A donor in a prolate valley

The masses along x, y and z are 1, 1 and 2. In effective atomic units H = ½p_x² + ½p_y² + 0.25p_z² − 1/r. Enclose E, the third level with L_z = m = 0 and odd parity under z → −z, in the 3D continuum.

Bounds are rounded outwards (lower ones down, upper ones up). Gaps and percentages come from the printed numbers.

Lowering every inverse mass to 0.5 leaves a Coulomb level with n = 4, so E ≥ −1/(2·0.5·4²) ≥ −0.06250.

To prove E ≥ ε, show that H − ε has at most two negative eigenvalues. For a share t of the kinetic energy, write H − ε = [t(p² + λ²)/2 − 1/r] + W. The bracket is diagonal in the Sturmians, which are Coulomb functions with the common exponent λ and ⟨1/r⟩ = 1. Its entries are tλn − 1, with n = radial nodes + ℓ + 1, so only the first few are negative. W is a sum of squares ‖Xψ‖². Projecting each Xψ on a few Sturmians can only lower it, and leaves a finite matrix (Bazley–Fox).

Take t = 0.5, λ = 0.46 and ε = −0.05291, so that W = 0.25(p_x² + p_y²) + 0.00001. Drop the last term, which is positive. Let c₁ to c₁₂ be ψ's coefficients on (nℓ) = 2p, 3p, 4p, 4f, 5p, 5f, 6p, 6f, 6h, 7p, 7f, 7h. The bracket is nonnegative on all others, and on these it gives
  −0.54c₁² − 0.31c₂² − 0.08c₃² − 0.08c₄² + 0.15c₅² + 0.15c₆² + 0.38c₇² + 0.38c₈² + 0.38c₉² + 0.61c₁₀² + 0.61c₁₁² + 0.61c₁₂².
Projected on n ≤ 6, the term in p_x² + p_y² adds
  0.09127(c₁ + (12/25)c₂ − (2√10/125)c₃ + 0.9107c₄ − (√5/25)c₅ + (9√5/50)c₆ − (3√35/125)c₇ + (9√10/125)c₈ − (√14/50)c₁₀ + (3√3/50)c₁₁)²
  + 0.1104(c₂ + (7√10/40)c₃ − (√10/40)c₄ − (√5/12)c₅ + (3√5/8)c₆ − (√35/20)c₇ + (3√10/20)c₈ − (√14/24)c₁₀ + (√3/8)c₁₁)²
  + 0.1208(c₃ − (1/7)c₄ + (√2/3)c₅ − (√2/14)c₆ − (√14/7)c₇ + (6/7)c₈ − (√35/21)c₁₀ + (√30/14)c₁₁)²
  + 0.1434(c₄ + (5√2/24)c₆ − (1/6)c₈ + (√35/6)c₉ − (√30/72)c₁₁ + (√105/36)c₁₂)²
  + 0.1073(c₅ − (3/14)c₆ − (√70/14)c₁₀ + (3√15/14)c₁₁)²
  + 0.1369(c₆ − (√15/15)c₁₁ + (√210/15)c₁₂)².
The sum has the diagonal −0.449, −0.179, 0.0748, 0.142, 0.289, 0.398, 0.426, 0.502, 0.519, 0.661, 0.719, 0.749. Eliminating c₁₂ down to c₁ gives the pivots 0.749, 0.717, 0.654, 0.517, 0.495, 0.414, 0.362, 0.258, 0.094, 0.015, −0.306, −0.523. With only two negative pivots, E ≥ −0.05291.

Now every square is projected on n ≤ N + 1 and ℓ ≤ max ℓ + 1. The upper bound is Rayleigh–Ritz's on n ≤ N, with its own λ, and both are checked in interval arithmetic.
N | max ℓ | functions | λ | t | lower | upper | gap/binding | seconds, given λ
4 | 3 | 4 | 0.45 | 0.5 | −0.0534 | −0.0453 | 0.17 | 0.06
6 | 5 | 9 | 0.45 | 0.48 | −0.0498 | −0.04795 | 0.038 | 0.05
8 | 7 | 16 | 0.6 | 0.27 | −0.04862 | −0.048292 | 0.0068 | 0.05
11 | 10 | 30 | 0.6 | 0.26 | −0.048414 | −0.0483454 | 0.0014 | 0.05
15 | 11 | 54 | 0.8 | 0.15 | −0.0483561 | −0.04834995 | 1.3e-4 | 0.05
21 | 13 | 98 | 1 | 0.096 | −0.04835118 | −0.048350705 | 9.8e-6 | 0.07
29 | 16 | 168 | 1.2 | 0.067 | −0.048350775 | −0.048350734 | 8.5e-7 | 0.1
The binding energy obeys 0.048350734 ≤ −E ≤ 0.048350775, and relative gaps use its lower end. The earlier lower bounds fall short of the best upper one by 29% (heaviest mass) and 9.4% (the worked projection).

At N = 15 and ε = −0.0483561, W = 0.425(p_x² + p_y²) + 0.175p_z² + 0.0003561. Without the term in p_x² + p_y², the bound is −0.111; without p_z², the bound is −0.104.

Keeping only the lowest angular momenta, at N = 15 and the same λ, with t searched afresh:
max ℓ | its weight in ψ at N = 29 (uncertified) | lower | upper
1 | 0.8073 | −0.071 | −0.0446
3 | 0.1830 | −0.0501 | −0.04793
5 | 0.0094 | −0.048377 | −0.048329
7 | 2.8e-4 | −0.0483566 | −0.0483492
9 | 6.6e-6 | −0.0483561 | −0.04834993

The best Ritz function's moments (uncertified) are ⟨1/r⟩ ≈ 0.0967, ⟨x² + y²⟩ ≈ 74.6, ⟨z²⟩ ≈ 158, ⟨p_x² + p_y²⟩ ≈ 0.0360 and ⟨p_z²⟩ ≈ 0.121.

Other levels, bounded the same way:
sector | level | lower | upper | level − E ≥ | ≤
m = 0, even in z | 1 | −0.620761 | −0.620710 | −0.572411 | −0.572359
m = 1, even in z | 1 | −0.141712 | −0.141700 | −0.093362 | −0.093349
m = 1, odd in z | 1 | −0.073083 | −0.073079 | −0.024733 | −0.024728
m = 0, odd in z | 1 | −0.185558 | −0.185557 | −0.137208 | −0.137206

Varying the mass along z:
mass along z | binding at least | at most
0.6 | 0.024096 | 0.024097
1.4 | 0.038622 | 0.038626
2 | 0.048350 | 0.048351
2.8 | 0.059656 | 0.059658